A gap by homotopy, when a simple bound is too crude: 4 electrons in 5 orbitals of vinylborane with its C1–H4 and C1–H5 bonds stretched to 1.20 Å

Vinylborane (C₂H₅B, SMILES C=CB, with its heavy atoms numbered from the left), with its C1–H4 and C1–H5 bonds stretched from 1.08 to 1.20 Å. Bond lengths in Å: C1–C2 1.33. We keep 4 electrons in 5 localized RHF/cc-pVDZ orbitals, and freeze the other 18. Filled in the mean field: 1 = σ(C1–H5), 2 = π(C1–C2). Empty: 3 = p(B), 4 = π*(C1–C2), 5 = σ*(C1–H5).
H = Σ h_pq E_pq + ½ Σ (pq|rs) (E_pq E_rs − δ_qr E_ps), where E_pq = a†_p↑ a_q↑ + a†_p↓ a_q↓. It is defined by these rounded integrals, in millihartree, with h_pq = h_qp and (pq|rs) = (qp|rs) = (rs|pq). Any others are small, and are set to zero.
h11 = −1977, h22 = −1480, h33 = −673, h44 = −1273, h55 = −1232, h15 = −143, h23 = 145, h24 = −171, h34 = 126
(11|11) = 665, (11|22) = 338, (11|33) = 171, (11|44) = 392, (11|55) = 618, (22|22) = 428, (22|33) = 268, (22|44) = 450, (22|55) = 341, (33|33) = 467, (33|44) = 257, (33|55) = 175, (44|44) = 507, (44|55) = 396, (55|55) = 625
(12|12) = 14, (13|13) = 1, (14|14) = 25, (15|15) = 156, (23|23) = 30, (24|24) = 127, (25|25) = 10, (34|34) = 13, (35|35) = 1, (45|45) = 19
(11|15) = 10, (11|23) = −50, (11|24) = 101, (11|34) = −26, (22|15) = 71, (22|23) = −49, (22|24) = −13, (22|34) = 7, (33|15) = 25, (33|23) = 48, (33|24) = −44, (33|34) = 13, (44|15) = 94, (44|23) = −61, (44|24) = 5, (44|34) = 4, (55|15) = 1, (55|23) = −50, (55|24) = 99, (55|34) = −26
(12|13) = −4, (12|14) = 18, (12|25) = 10, (12|35) = −3, (12|45) = 14, (13|14) = −5, (13|25) = −3, (13|35) = 1, (13|45) = −4, (14|25) = 13, (14|35) = −4, (14|45) = 19, (15|23) = −14, (15|24) = 36, (15|34) = −10, (23|24) = −6, (23|34) = −1, (24|34) = −38, (25|35) = −3, (25|45) = 13, (35|45) = −4

The aim is a proved window on the lowest singlet level of one symmetry, starting from an operator below H whose levels can be written down. The exact low levels and their states were computed first, by diagonalization. No proof relies on them, but they were used to pose the problem, and help to choose the symmetry, where to start, which bounds to try or keep and when to stop. A ket such as |2ud00⟩ is the normalized, spin-adapted configuration with those occupations n1, n2, …, where u and d are single electrons that raise and lower the running spin by ½ (Condon–Shortley phases, creators in orbital order). Numbers are shown rounded, so 0.00 need not be exactly zero, and bounds are rounded outwards. Any number whose inputs aren't all shown comes from unrounded values, and a list of the lowest or largest may stop within a tie.

Setting up
Every term of H conserves the parity of n1 + n5. E₁ ≤ E₂ ≤ … are the levels of H on the 28 singlet configurations of 4 electrons with n1 + n5 even.
Measure energies from ⟨22000|H|22000⟩ = 2h11 + 2h22 + (11|11) + (22|22) + 4(11|22) − 2(12|12) = −2·1977 − 2·1480 + 665 + 428 + 4·338 − 2·14 = −4497. The mean field of |22000⟩, F_pq = h_pq + Σ_r n_r [(pq|rr) − ½(pr|rq)], has F11 = −650, F22 = −390, F33 = 174, F44 = 259, F55 = 520 and F34 = 99, with the rest at most 1 in size.
The lowest diagonal energies:
  |22000⟩ at 0
  ⟨2ud00|H|2ud00⟩ = F33 − F22 − (22|33) + 2(23|23) = 174 + 390 − 268 + 2·30 = 356 (π → p(B))
  ⟨2u0d0|H|2u0d0⟩ = F44 − F22 − (22|44) + 2(24|24) = 259 + 390 − 450 + 2·127 = 453 (π → π*)
  ⟨20ud0|H|20ud0⟩ = F33 + F44 − 2F22 + (22|22) − 2(22|33) − 2(22|44) + (33|44) + (23|23) + (24|24) + (34|34) = 174 + 259 + 2·390 + 428 − 2·268 − 2·450 + 257 + 30 + 127 + 13 = 632 (π² → p(B) π*)
  |20020⟩ at 687

A trial state for E₁
Let ψ be the normalized lowest state in a trial space of selected configurations, with the mean μ (an upper bound), the residual r = (H − μ)ψ and the variance σ² = |r|². Select |22000⟩. Then μ = 0.0 and σ² = 46900. Adding a configuration f, with residual r and Δ = H_ff − μ, should lower μ by the second-order gain √(Δ²/4 + r²) − Δ/2 ≈ r²/Δ. Each addition cancels its share of σ², but brings new residuals.
Candidates to add:
  |20020⟩ (π² → π*²): r = 127, Δ = 687, gain 23, share 34%
  |uu0dd⟩: r = 40, Δ = 1196, gain 1.3, share 3%
  |ud0ud⟩: r = −49, Δ = 944, gain 2.5, share 5%
  |02002⟩ (σ² → σ*²): r = 156, Δ = 1470, gain 16, share 52%
Add |20020⟩ and |02002⟩, the best two of these for μ. Then μ = −38.37 and σ² = 6890. If the first level is E and the second is at least β > μ, then ⟨(H − E)(H − β)⟩ ≥ 0 gives Temple's bound E ≥ μ − σ²/(β − μ), whose last term is the loss.

Dropping every square
For any occupations ν, put ρ_pp = n_p − ν_p and, for p < q, ρ_pq = E_pq + E_qp. With a and b running over these pairs, H = c + Σ u_a ρ_a + W, where W = ½ Σ (a|b) ρ_a ρ_b and u_pq = h_pq + Σ_r [ν_r (pq|rr) − ½(pr|rq)]. Any part of W with a positive definite matrix is a sum of squares and can be dropped, as in Onsager's argument.
Take ν from |22000⟩, so that u_pq = F_pq + ½ Σ_r (ν_r − 1)(pr|rq):
  u11 = −650 + ½(665 + 14 − 1 − 25 − 156) = −401.5
  u22 = −390 + ½(14 + 428 − 30 − 127 − 10) = −252.5
  u33 = 174 + ½(1 + 30 − 467 − 13 − 1) = −51
  u44 = 259 + ½(25 + 127 − 13 − 507 − 19) = 65.5
  u55 = 520 + ½(156 + 10 − 1 − 19 − 625) = 280.5
  u23 = 0 + ½(−4 − 49 − 48 + 38 + 3) = −30
  u15 = −1.5, u24 = −6, u34 = 87
There W has the mean ½ Σ (pq|pq)⟨ρ_pq²⟩ = 1 + 25 + 156 + 30 + 127 + 10 = 349, so c = −349. The rounded matrix (a|b) is positive definite, by an exact check, once 0.5 is added to each (pq|pq) with p < q. As ρ_pq² ≤ 4, this shows that W ≥ −½·0.5·4·10 = −10. That leaves the one-electron operator 949 + Σ u_pq E_pq. Rotating the orbitals within each symmetry to diagonalize u turns its diagonal into −401.5, −257.0, −94.0, 113.0 and 280.5. The lowest fillings in this sector:
  22000, one singlet: 949 − 2·401.503 − 2·257.024 = −368.1
  21100, one singlet: −368.05 + 257.0 − 93.97 = −205.0
  20200, one singlet: −368.05 + 2·257.02 − 2·93.966 = −41.9
  21010, one singlet: −368.05 + 257.02 + 113.0 = 2.0
  20110, one singlet: −368.05 + 2·257.02 − 94.0 + 113.0 = 165.0
  02200, one singlet: −368.1 + 2·401.5 − 2·93.97 = 247.0
  12001, one singlet: −368.05 + 401.5 + 280.5 = 313.95
So E₁ ≥ −369, E₂ ≥ −205, E₅ ≥ 165 and E₆ ≥ 247. With β = −205, which isn't above μ, there's no bound yet.

Putting the squares back gradually
Call that one-electron operator B. As V = H − B ≥ 0, every level of H(s) = B + sV rises with s. So start from a level of B that is high enough, and raise s, so that the level below rises towards it. A lower bound on that level there holds for all larger s, which leaves one level fewer to follow (Goerisch's and Plum's homotopy).
The eigenvalues θ₁ ≤ θ₂ ≤ … of H in a trial space of selected configurations (Ritz values) bound the levels from above. Their unit vectors φ_k, with the largest coefficient positive, have residuals r_k = (H − θ_k)φ_k outside that space. Lehmann's bound is Temple's for m states at once. If level m + 1 is at least β > θ_m, then levels 1 to m are at least the eigenvalues, in order, of the matrix L_kl = θ_k δ_kl − r_k·r_l/√((β − θ_k)(β − θ_l)). For every s, select the 24 configurations with at most three electrons moved from |22000⟩. Each bound is L's top eigenvalue. At each stage, scan all the remaining s up to 1, in steps of 0.02, and take the one with the highest bound plus 15s, which favours long steps. The rows show that s, up to two others near it and the one nearest the estimate. The homotopy was run from each of B's levels 3 to 8, in each of two trial spaces. The run below was picked, among those of at most four stages that raise s at least twice, for a wide gap at a low cost. A run with more stages reached β = 79 (computed).
At s = 0, θ₅ = 165 belongs to 0.59|20020⟩ − 0.58|20200⟩ + …, in which ⟨V⟩ = 594. So it should reach β = 247 near s = 82/594 = 0.14. From the scan:
  s = 0: θ₅ = 165.0, L55 = 165.0 − 0.0000422/82.0 = 165.0, level 5 ≥ 165
  s = 0.08: θ₅ = 213.8, L55 = 213.8 − 152/33.2 = 209.2, level 5 ≥ 209
  s = 0.1: θ₅ = 226.5, L55 = 226.5 − 237/20.5 = 214.9, level 5 ≥ 214
  s = 0.14: θ₅ = 252.2, too far
Take s = 0.1, so E₅ ≥ 214.
At s = 0.1, θ₄ = 56 belongs to 0.83|2u0d0⟩ + 0.41|2ud00⟩ + …, in which ⟨V⟩ = 586. So it should reach β = 214 near s = 0.1 + 158/586 = 0.37. From the scan:
  s = 0.22: θ₄ = 130.7, L44 = 130.73 − 489/83.3 = 124.9, the other entries lift the top eigenvalue to 125.5, level 4 ≥ 125
  s = 0.3: θ₄ = 181.1, L44 = 181.1 − 1105/32.9 = 147.5, the other entries lift the top eigenvalue to 156.1, level 4 ≥ 156
  s = 0.32: θ₄ = 193.4, L44 = 193.4 − 1290/20.6 = 130.8, the other entries lift the top eigenvalue to 154.9, level 4 ≥ 154
  s = 0.38: θ₄ = 229.4, too far
Take s = 0.3, so E₄ ≥ 156.
At s = 0.3, θ₃ = 125 belongs to 0.64|2u0d0⟩ + 0.54|20ud0⟩ + …, in which ⟨V⟩ = 461. So it should reach β = 156 near s = 0.3 + 31/461 = 0.37. From the scan:
  s = 0.3: θ₃ = 124.8, L33 = 124.8 − 1005/31.2 = 92.6, level 3 ≥ 92
  s = 0.32: θ₃ = 134.0, L33 = 134.02 − 1103/21.98 = 83.8, level 3 ≥ 83
  s = 0.36: θ₃ = 152.2, L33 = 152.2 − 1316/3.80 = −194.1, the other entries lift the top eigenvalue to −22.5, level 3 ≥ −23
Take s = 0.3, so E₃ ≥ 92.
At s = 0.3, θ₂ = −51 belongs to 0.86|2ud00⟩ − 0.49|2u0d0⟩ + …, in which ⟨V⟩ = 478. So it should reach β = 92 near s = 0.3 + 143/478 = 0.60. From the scan:
  s = 0.44: θ₂ = 14.8, L22 = 14.8 − 83.1/77.2 = 13.7, level 2 ≥ 13
  s = 0.52: θ₂ = 51.1, L22 = 51.1 − 178/40.9 = 46.7, level 2 ≥ 46
  s = 0.56: θ₂ = 69.0, L22 = 69.0 − 246/23.0 = 58.3, level 2 ≥ 58
  s = 0.6: θ₂ = 86.8, L22 = 86.79 − 328.7/5.21 = 23.7, level 2 ≥ 23
Take s = 0.56, so E₂ ≥ 58.

Closing the window on E₁
With β = 58, E₁ ≥ −38.37 − 6890/96.4 = −110. From here, aim for a window of at most 5 on E₁.

Improving the trial state for E₁
The largest |r| are 46 on |ud0ud⟩, 40 on |00022⟩ and 28 on |20ud0⟩. Totals above each cut:
  above 30: two configurations, gain 2.8, share 53%
  above 20: six configurations, gain 5.4, share 89%
  above 10: eight configurations, gain 5.9, share 96%
  above 5: 12 configurations, gain 6.2, share 99.4%
This step's goal is to bring the window on E₁ below 4.6. Of the cuts on |r| that were tried (30, 20 and 10), take the highest that meets the goal. Add all above 10, and then any whose new residuals are above it, which takes the trial space from three to 13 configurations. Then μ = −44.58 and σ² = 317. So E₁ ≥ −44.58 − 317.4/102.6 = −47.68.

Result
So E₁ lies in [−47.68, −44.58], a window of 3.1. Diagonalization gives E₁ = −44.900 and E₂ = 258 (computed).

A second case: 3 electrons in a doublet, with the same Hamiltonian

The aim is a proved window on the lowest doublet level of one symmetry, starting from an operator below H whose levels can be written down. Again the exact levels and states were used to pose the problem, and help to choose the symmetry, where to start, which bounds to try or keep and when to stop.

Setting up
Every term of H conserves the parity of n1 + n5. E₁ ≤ E₂ ≤ … are the levels of H on the 20 doublet configurations of 3 electrons with n1 + n5 even.
Measure energies from ⟨2u000|H|2u000⟩ = 2h11 + h22 + (11|11) + 2(11|22) − (12|12) = −2·1977 − 1480 + 665 + 2·338 − 14 = −4107. The mean field of |2u000⟩ has F11 = −981, F22 = −604, F33 = −79, F44 = −127.5, F55 = 184, F15 = −67, F23 = 24.5 and F34 = 89, with the rest at most 6.5 in size.
The lowest diagonal energies:
  |2u000⟩ at 0
  ⟨200u0|H|200u0⟩ = F44 − F22 + ½(22|22) − (22|44) + ½(24|24) = −127.5 + 604 + ½·428 − 450 + ½·127 = 304 (π → π*)
  ⟨20u00|H|20u00⟩ = F33 − F22 + ½(22|22) − (22|33) + ½(23|23) = −79 + 604 + ½·428 − 268 + ½·30 = 486 (π → p(B))
  ⟨ud00u|H|ud00u⟩ = F55 − F11 − (11|55) + 1.5(12|12) + ½(15|15) = 184 + 981 − 618 + 1.5·14 + ½·156 = 646 (σ → σ*)

A trial state for E₁
Select |2u000⟩. Then μ = 0.0 and σ² = 39400.
Candidates to add:
  |20u00⟩: r = 49, Δ = 486, gain 4.9, share 6%
  |uu00d⟩: r = 76, Δ = 784, gain 7.3, share 15%
  |ud00u⟩: r = 58, Δ = 646, gain 5.2, share 9%
  |u00ud⟩: r = −44, Δ = 1093.5, gain 1.8, share 5%
  |0u002⟩ (σ² → σ*²): r = 156, Δ = 1460, gain 16, share 62%
Add all but |u00ud⟩, the best four of these for μ. Then μ = −28.9 and σ² = 3400.

Dropping every square
Take ν from |2u000⟩, so that u_pq = F_pq + ½ Σ_r (ν_r − 1)(pr|rq):
  u11 = −981 + ½(665 − 1 − 25 − 156) = −739.5
  u22 = −604 + ½(14 − 30 − 127 − 10) = −680.5
  u33 = −79 + ½(1 − 467 − 13 − 1) = −319
  u44 = −127.5 + ½(25 − 13 − 507 − 19) = −384.5
  u55 = 184 + ½(156 − 1 − 19 − 625) = −60.5
  u15 = −72.5, u23 = 19, u24 = 7, u34 = 80
There W has the mean ½ Σ (pq|pq)⟨ρ_pq²⟩ = ½·14 + 1 + 25 + 156 + ½·30 + ½·127 + ½·10 = 272.5, so c = −272.5. The rounded matrix (a|b) is positive definite, by an exact check, once 0.5 is added to each (pq|pq) with p < q. As ρ_pq² ≤ 4, this shows that W ≥ −½·0.5·4·10 = −10. That leaves the one-electron operator 1877 + Σ u_pq E_pq. Rotating the orbitals within each symmetry to diagonalize u turns its diagonal into −747.2, −681.5, −264.4, −438.1 and −52.8. The lowest fillings in this sector:
  21000, one doublet: 1877 − 2·747.15 − 681.5 = −298.8
  20010, one doublet: −298.8 + 681.5 − 438.1 = −55.4
  02010, one doublet: −298.83 + 2·747.15 − 681.52 − 438.1 = 75.85
  20100, one doublet: −298.8 + 681.5 − 264.4 = 118.3
  02100, one doublet: −298.8 + 2·747.15 − 681.5 − 264.4 = 249.6
  01020, one doublet: −298.8 + 2·747.15 − 2·438.1 = 319.3
So E₁ ≥ −299, E₂ ≥ −56, E₄ ≥ 118 and E₅ ≥ 249. With β = −56, which isn't above μ, there's no bound yet.

Putting the squares back gradually
For every s, select the 16 configurations with at most two electrons moved from |2u000⟩. The homotopy was run from each of B's levels 3 to 8. The run below was picked, among those of at most four stages that raise s at least twice, for a wide gap at a low cost. A run with more stages reached β = 70 (computed).
At s = 0, θ₄ = 118 belongs to 0.82|20u00⟩ + 0.55|200u0⟩ + …, in which ⟨V⟩ = 366. So it should reach β = 249 near s = 131/366 = 0.36. From the scan:
  s = 0.08: θ₄ = 152.4, L44 = 152.44 − 35.4/96.6 = 152.1, level 4 ≥ 152
  s = 0.16: θ₄ = 226.9, L44 = 226.9 − 123/22.1 = 221.3, level 4 ≥ 221
  s = 0.18: θ₄ = 245.1, L44 = 245.15 − 149/3.85 = 206.4, level 4 ≥ 206
  s = 0.36: θ₄ = 404.9, too far
Take s = 0.16, so E₄ ≥ 221.
At s = 0.16, θ₃ = 177 belongs to 0.84|20u00⟩ + 0.52|200u0⟩ + …, in which ⟨V⟩ = 369. So it should reach β = 221 near s = 0.16 + 44/369 = 0.28. From the scan:
  s = 0.16: θ₃ = 177.3, L33 = 177.3 − 92.1/43.7 = 175.2, level 3 ≥ 175
  s = 0.22: θ₃ = 199.4, L33 = 199.4 − 329/21.6 = 184.2, level 3 ≥ 184
  s = 0.24: θ₃ = 206.8, L33 = 206.8 − 441/14.2 = 175.7, level 3 ≥ 175
  s = 0.28: θ₃ = 221.7, too far
Take s = 0.22, so E₃ ≥ 184.
At s = 0.22, θ₂ = 18 belongs to 0.85|200u0⟩ − 0.50|20u00⟩ + …, in which ⟨V⟩ = 327. So it should reach β = 184 near s = 0.22 + 166/327 = 0.73. From the scan:
  s = 0.34: θ₂ = 56.7, L22 = 56.7 − 1600/127 = 44.1, level 2 ≥ 44
  s = 0.38: θ₂ = 69.5, L22 = 69.54 − 2151/114.46 = 50.75, level 2 ≥ 50
  s = 0.46: θ₂ = 95.1, L22 = 95.1 − 3510/88.9 = 55.6, level 2 ≥ 55
  s = 0.72: θ₂ = 176.6, L22 = 176.63 − 10160/7.37 = −1202, the other entries lift the top eigenvalue to −103.1, level 2 ≥ −104
Take s = 0.46, so E₂ ≥ 55.

Closing the window on E₁
With β = 55, E₁ ≥ −28.9 − 3400/83.9 = −70. From here, aim for a window of at most 5 on E₁.

Improving the trial state for E₁
The largest |r| are 42 on |u00ud⟩, 25 on |0u020⟩ and 21 on |00u02⟩. This step's goal is to bring the window on E₁ below 4.6. Of the cuts on |r| that were tried (30, 20 and 10), take the highest that meets the goal. Add all above 20, and then any whose new residuals are above it, which takes the trial space from five to nine configurations. Then μ = −31.7 and σ² = 382. So E₁ ≥ −31.67 − 382/86.7 = −36.1.

Result
So E₁ lies in [−36.1, −31.6], a window of 4.5. Diagonalization gives E₁ = −32.24 and E₂ = 248 (computed).